A one-dimensional mixture of two Bose gases with contact repulsion

Spinless particles fill an infinite line, with ħ = 1, total density 1 and pair potentials λc δ(x − x′). We bound the ground-state energy per particle, E, at λ = 0.02, 0.1, 1 and 10.

Species | Density | Mass | c with A | c with B
A (boson) | 0.3 | 1 | 8 | 1
B (boson) | 0.7 | 2 | 1 | 2

Bounds on E and e(γ) are rounded outwards (lower ones down, upper ones up). Gaps come from the printed numbers.

A Lieb–Liniger gas of density n, inverse mass μ and coupling g has the energy density μn³e(γ)/2, with γ = g/(μn). Here e rises from γ at weak coupling to π²/3, and is enclosed from its integral equation, at the unrounded γ. The lowest state of any symmetry is bosonic, so this is a lower bound for any set of species that share μ and g. Split H into such pieces, where the μ's of those that hold a species add to at most its 1/mass, and the g's of those that hold a pair to at most its λc. The pieces' energies add to a lower bound.

λ | Piece | n | μ | g | γ | e(γ) ≥ | Energy
0.02 | AB | 1 | 0.25 | 0.02 | 0.0800 | 0.070811 | 0.0088514
0.02 | A | 0.3 | 0.75 | 0.14 | 0.622 | 0.43867 | 0.0044415
0.02 | B | 0.7 | 0.25 | 0.02 | 0.114 | 0.098734 | 0.0042332
So E ≥ 0.017526.
0.1 | AB | 1 | 0.26 | 0.1 | 0.385 | 0.29289 | 0.038076
0.1 | A | 0.3 | 0.74 | 0.7 | 3.15 | 1.3914 | 0.013900
0.1 | B | 0.7 | 0.24 | 0.1 | 0.595 | 0.42301 | 0.017411
So E ≥ 0.06938.
1 | AB | 1 | 0.33 | 1 | 3.03 | 1.359 | 0.2242
1 | A | 0.3 | 0.67 | 7 | 34.8 | 2.943 | 0.0266
1 | B | 0.7 | 0.17 | 1 | 8.40 | 2.183 | 0.0636
So E ≥ 0.314.
10 | AB | 1 | 0.5 | 10 | 20.0 | 2.724 | 0.6810
10 | A | 0.3 | 0.5 | 70 | 467 | 3.261 | 0.0220
So E ≥ 0.703. Unused coupling: BB 10.

From above, a group of species shares one Lieb–Liniger wavefunction, with μ averaged over its particles and g over its pairs. Groups that overlap are independent, and add the mean field λc n n′ for each two of their species. Separate domains divide the line; n is then the density inside one, and its energy is weighted by its share.

λ | Group | Domain (share) | n | μ | g | γ | e(γ) ≤ | Energy
0.02 | A | 1 (1) | 0.3 | 1 | 0.16 | 0.533 | 0.38627 | 0.0052146
0.02 | B | 1 (1) | 0.7 | 0.5 | 0.04 | 0.114 | 0.098739 | 0.0084669
Mean field adds 0.0042000, so E ≤ 0.017882.
0.1 | A | 1 (1) | 0.3 | 1 | 0.8 | 2.67 | 1.2609 | 0.017022
0.1 | B | 1 (1) | 0.7 | 0.5 | 0.2 | 0.571 | 0.40905 | 0.035076
Mean field adds 0.021000, so E ≤ 0.07310.
1 | A | 1 (1) | 0.3 | 1 | 8 | 26.7 | 2.850 | 0.0385
1 | B | 1 (1) | 0.7 | 0.5 | 2 | 5.71 | 1.879 | 0.1611
Mean field adds 0.2100, so E ≤ 0.410.
10 | A | 1 (0.36) | 5/6 | 1 | 80 | 96.0 | 3.158 | 0.3290
10 | B | 2 (0.64) | 35/32 | 0.5 | 20 | 36.6 | 2.959 | 0.6195
So E ≤ 0.949.

Method | λ = 0.02 | λ = 0.1 | λ = 1 | λ = 10
E ≥, pieces of one species (0.02 s per λ) | 0.013680 | 0.05209 | 0.199 | 0.307
E ≥, pieces of up to two species (0.03 s) | 0.017526 | 0.06938 | 0.314 | 0.703
E ≤, all independent | 0.017882 | 0.07310 | 0.410 | 2.408
E ≤, one group | 0.018993 | 0.08254 | 0.462 | 0.950
E ≤, all apart | 0.028917 | 0.11860 | 0.547 | 0.949
E ≤, best grouping | 0.017882 | 0.07310 | 0.410 | 0.949
best gap/upper bound | 2.0% | 5.1% | 23% | 26%